TE gap above band 6 of a hexagonal photonic crystal of round holes, with plane group p3m1

Light in the plane of an infinite crystal obeys −∇·(∇H/ε) = (2πν)² H, for the field perpendicular to the plane, where ν is 1 over the vacuum wavelength. The cell is spanned by two unit vectors 120° apart. With centres in fractional coordinates, ε = 1 in discs of radius 0.19 centred at (0.15, 0.3), (0.15, 0.85) and (0.7, 0.85); and ε = 12 elsewhere. Bound max ν₆(k) and min ν₇(k) over the Brillouin zone.

Bounds, including that on |k|, are rounded outwards (lower ones down, upper ones up). So are the percentages that bound gap/midgap, which come from the printed bounds on ν.

Wave vectors are listed in the reciprocal basis, so exp(2πi G·r) is periodic for integers G = (h, j), and |G|² = (4/3)[h² + hj + j²]. The discs fill f = 3×π×0.19²/(√3/2) ≈ 0.3929 of the cell. So 1/ε has mean 0.4435 and Fourier coefficients (11/12) × f F S, where F = 2J₁(x)/x at x = 2π|G| × radius, and S is the mean of exp(−2πi G·r) over the centres. These are the first few, with each entry calculated from unrounded values:

G | G² | x | F | S | coefficient
(1, 0) | 4/3 | 1.38 | 0.781 | 0.289 − 0.222i | 0.0812 − 0.0625i
(1, 1) | 4 | 2.39 | 0.438 | −0.301 | −0.0474
(2, 0) | 16/3 | 2.76 | 0.307 | −0.476 − 0.830i | −0.0527 − 0.0919i
(2, 1) | 28/3 | 3.65 | 0.042 | −0.074 − 0.407i | −0.0011 − 0.0061i
(3, 0) | 12 | 4.14 | −0.056 | −0.364 − 0.402i | 0.0074 + 0.0081i
(2, 2) | 16 | 4.78 | −0.123 | 0.873 | −0.0387
(3, 1) | 52/3 | 4.97 | −0.130 | 0.214 + 0.119i | −0.0101 − 0.0056i

Write [g] for a function's matrix in the kept plane waves. Ritz's method, with [1/ε], gives upper bounds. By Cauchy–Schwarz, multiplication by a positive g is at least the operator that is [1/g]⁻¹ on those waves and 0 on the rest. Apply that to g = 1/ε − 1/c, with a constant c > 12. The omitted waves then decouple and see ε = c. So replacing [1/ε] by 1/c + [1/g]⁻¹ gives lower bounds, so long as each omitted wave has |k + G|² ≥ cν².

Symmetry and time reversal leave 1/12 of the zone, a triangle with corners Γ = (0, 0), M = (1/2, 0) and K = (1/3, 1/3). There |k| ≤ 0.667, so c = (least omitted |G| − 0.667)²/0.72², rounded down, serves up to ν = 0.72. The usual inverse rule, [ε]⁻¹, is the limit c → ∞, which has no such guarantee. Where a coarse search puts the edges:

waves | next G² | c | ν₆ at M | ν₇ at M | ν₇ by the inverse rule | time
19 | 28/3 | 11 | ≤ 0.794, no lower bound | ≤ 0.957, no lower bound | 0.644 | 4 ms
61 | 76/3 | 36.7 | [0.545, 0.636] | [0.633, 0.724] | 0.644 | 14 ms
199 | 76 | 125 | [0.552, 0.582] | [0.645, 0.684] | 0.647 | 0.1 s
595 | 676/3 | 396 | [0.553, 0.568] | [0.648, 0.669] | 0.649 | 2.8 s

With 595 waves, the symmetry points and corners have:

k | vacuum ν² | ν₆ | ν₇
Γ | 0, 4/3 (×6) | [0.489, 0.504] | [0.656, 0.695]
M | 1/3 (×2), 1 (×2), 7/3 (×4) | [0.553, 0.568] | [0.648, 0.669]
K | 4/9 (×3), 16/9 (×3), 28/9 (×6) | [0.543, 0.559] | [0.657, 0.678]

The quadratic form is convex in k. So on a triangle, the top Ritz value in the centre's six lowest states is greatest at a corner, and bounds ν₆ from above. Five triangles give ν₆ ≤ 0.581:

corners | its ν there
Γ, (1/4, 0), (1/6, 1/6) | 0.508, 0.543, 0.559
(1/6, 1/6), (1/3, 1/12), K | 0.569, 0.568, 0.581
(1/4, 0), (1/3, 1/12), (1/6, 1/6) | 0.542, 0.567, 0.554
(1/4, 0), M, (1/3, 1/12) | 0.549, 0.580, 0.564
(1/3, 1/12), M, K | 0.574, 0.579, 0.571

For ν₇, take the lower-bound form, replace it by its tangent in k at the centre, and add a large penalty, of rank six, on its own six lowest states there. The least eigenvalue is then at most ν₇², and concave in k, so it's least at a corner. Five triangles give ν₇ ≥ 0.637:

corners | its ν there
Γ, (1/4, 0), (1/6, 1/6) | 0.640, 0.670, 0.661
(1/6, 1/6), (1/3, 1/12), K | 0.654, 0.652, 0.639
(1/4, 0), (1/3, 1/12), (1/6, 1/6) | 0.671, 0.652, 0.666
(1/4, 0), M, (1/3, 1/12) | 0.667, 0.637, 0.654
(1/3, 1/12), M, K | 0.646, 0.641, 0.648

Now bisect the worst cell repeatedly, each half keeping its parent's bound if that is better.

triangles | max ν₆ ≤ | min ν₇ ≥ | gap/midgap ≥ | time
1 + 1 | 0.613 | 0.589 | not proved | 1.7 s
5 + 5 | 0.581 | 0.637 | 9.1% | 10 s
20 + 20 | 0.570 | 0.647 | 12.6% | 40 s
80 + 20 | 0.568 | 0.647 | 13.0% | 63 s

So 0.568 < ν < 0.647 has no TE mode. Conversely ν₆ ≥ 0.553 at M and ν₇ ≤ 0.669 there too, which encloses both edges and limits the ratio to 19.0%. Before rounding, the cutoff's uncertainty in those two levels makes up nearly all of the enclosures' combined width. Those two Ritz states hold 93% and 86% of their electric energy where ε = 12.

With 301 waves and other sizes:

radius | max ν₆ | min ν₇
0.16 | [0.513, 0.530] | [0.545, 0.586]
0.18 | [0.538, 0.558] | [0.613, 0.666]
0.2 | [0.568, 0.603] | [0.670, 0.703]
0.22 | [0.621, 0.680] | [0.721, 0.758]

Raising ε anywhere lowers every frequency, so 0.603 < ν < 0.613 stays free of TE modes even if each radius errs independently by up to 0.01.